Testing the textbook uncertainty estimate for a Coulomb potential with a 1/r³ core in three dimensions

(a) A particle in three dimensions has H = −∇² + V with V = 1/(4r³) − 8/r (ħ²/2m = 1). E₀ is its lowest energy with angular momentum ℓ = 1. The kinetic energy here is at least (25/4)/⟨r²⟩. Let C be the minimum over s > 0 of F = 25/(4s²) + V(s). Prove or refute the claim E₀ ≥ C.
(b) E₀ is its lowest energy with angular momentum ℓ = 2. The kinetic energy here is at least (49/4)/⟨r²⟩. Let C be the minimum over s > 0 of F = 49/(4s²) + V(s). The rest is as in (a).

Bounds, including those on C, are rounded outwards (lower ones down, upper ones up). Gaps and percentages come from the rounded numbers as printed.

(a) Writing ψ = rYf(r), with Y a spherical harmonic, makes f a radial function in 5 dimensions, with ∇²f = f″ + 4f′/r and weight r⁴.

Jensen's inequality would settle it if V were convex in r², but −8/r is concave in it. Here F = −8/s + 25/(4s²) + 1/(4s³), and
  s³(F + 5/2) = 5s³/2 − 8s² + 25s/4 + 1/4 = (5/2)s(s − 13/8)² + (1/8)(s − 45/32)² + 23/8192 ≥ 0
while F(3/2) = −16/3 + 25/9 + 2/27 = −67/27 < −2.481. So C is at most that, and at least −5/2 = −2.5.

Take f = φ = √r·e^(−2r), so that f′/φ = 1/(2r) − 2. Averaging over the normalized φ², ⟨rⁿ⁺¹⟩/⟨rⁿ⟩ = (n + 6)/4, so ⟨1/r³⟩ = 16/15, ⟨1/r²⟩ = 4/5 and ⟨1/r⟩ = 4/5. Then
  kinetic = ⟨4 − 2/r + 1/(4r²)⟩ = 4 − 8/5 + 1/5 = 13/5
  potential = ⟨−8/r + 1/(4r³)⟩ = −32/5 + 4/15 = −92/15
and E₀ ≤ 13/5 − 92/15 = −53/15 < −3.533. That is less than C, so the claim is false.

A valid lower bound. For real W(r), integrating ‖f′ + Wf‖² by parts gives H = A†A + U, with A = d/dr + W and U = V + div W − W², where div W = W′ + 4W/r (it is enough to treat f that vanish near r = 0). As A†A ≥ 0, E₀ ≥ inf U, and a number lies under U if the difference can be written with no negative term. With W = b + a/r, U = −b² + (−2ab + 4b − 8)/r + (3a − a²)/r² + 1/(4r³), and inf U is largest near a = −0.179 and b = 1.91. For W = 19/10 − 3/(20r),
  div W = 38/(5r) − 9/(20r²) and W² = 361/100 − 57/(100r) + 9/(400r²)
  U = −361/100 + 17/(100r) − 189/(400r²) + 1/(4r³)
  r³(U + 11/3) = 17r³/300 + 17r²/100 − 189r/400 + 1/4 = (r − 1)²(17r/300 + 191/960) + (27/320)(r − 7/9)² ≥ 0
so E₀ ≥ −11/3 > −3.667.

So −3.667 ≤ E₀ ≤ −3.533, a gap of 3.8% of the binding energy. Numerically (uncertified) E₀ ≈ −3.5502. On the same scale the lower bound misses it by 3.3%, and the upper by 0.48%. C ≈ −2.4980 lies above the numerical E₀ by 30% of that scale.

(b) Writing ψ = r²Yf(r), with Y a spherical harmonic, makes f a radial function in 7 dimensions, with ∇²f = f″ + 6f′/r and weight r⁶.

Jensen's inequality would settle it if V were convex in r², but −8/r is concave in it. Here F = −8/s + 49/(4s²) + 1/(4s³), and
  s³(F + 21/16) = 21s³/16 − 8s² + 49s/4 + 1/4 = (21/16)s(s − 64/21)² + 5s/84 + 1/4 ≥ 0
while F(3) = −8/3 + 49/36 + 1/108 = −35/27 < −1.2962. So C is at most that, and at least −21/16 = −1.3125.

Take f = φ = √r·e^(−3r/2), so that f′/φ = 1/(2r) − 3/2. Averaging over the normalized φ², ⟨rⁿ⁺¹⟩/⟨rⁿ⟩ = (n + 8)/3, so ⟨1/r³⟩ = 9/70, ⟨1/r²⟩ = 3/14 and ⟨1/r⟩ = 3/7. Then
  kinetic = ⟨9/4 − 3/(2r) + 1/(4r²)⟩ = 9/4 − 9/14 + 3/56 = 93/56
  potential = ⟨−8/r + 1/(4r³)⟩ = −24/7 + 9/280 = −951/280
and E₀ ≤ 93/56 − 951/280 = −243/140 < −1.7357. That is less than C, so the claim is false.

A valid lower bound. For real W(r), integrating ‖f′ + Wf‖² by parts gives H = A†A + U, with A = d/dr + W and U = V + div W − W², where div W = W′ + 6W/r (it is enough to treat f that vanish near r = 0). With W = b + a/r, U = −b² + (−2ab + 6b − 8)/r + (5a − a²)/r² + 1/(4r³), and inf U is largest near a = −0.0513 and b = 1.32. For W = 33/25 − 1/(20r),
  div W = 198/(25r) − 1/(4r²) and W² = 1089/625 − 33/(250r) + 1/(400r²)
  U = −1089/625 + 13/(250r) − 101/(400r²) + 1/(4r³)
  r³(U + 1749/1000) = 33r³/5000 + 13r²/250 − 101r/400 + 1/4 = (r − 5/3)²(33r/5000 + 187/4800) + (841/24000)(r − 175/87)² ≥ 0
so E₀ ≥ −1749/1000 = −1.749.

So −1.7490 ≤ E₀ ≤ −1.7357, a gap of 0.76% of the binding energy. Numerically (uncertified) E₀ ≈ −1.74060. On the same scale the lower bound misses it by 0.48%, and the upper by 0.28%. C ≈ −1.29755 lies above the numerical E₀ by 25% of that scale.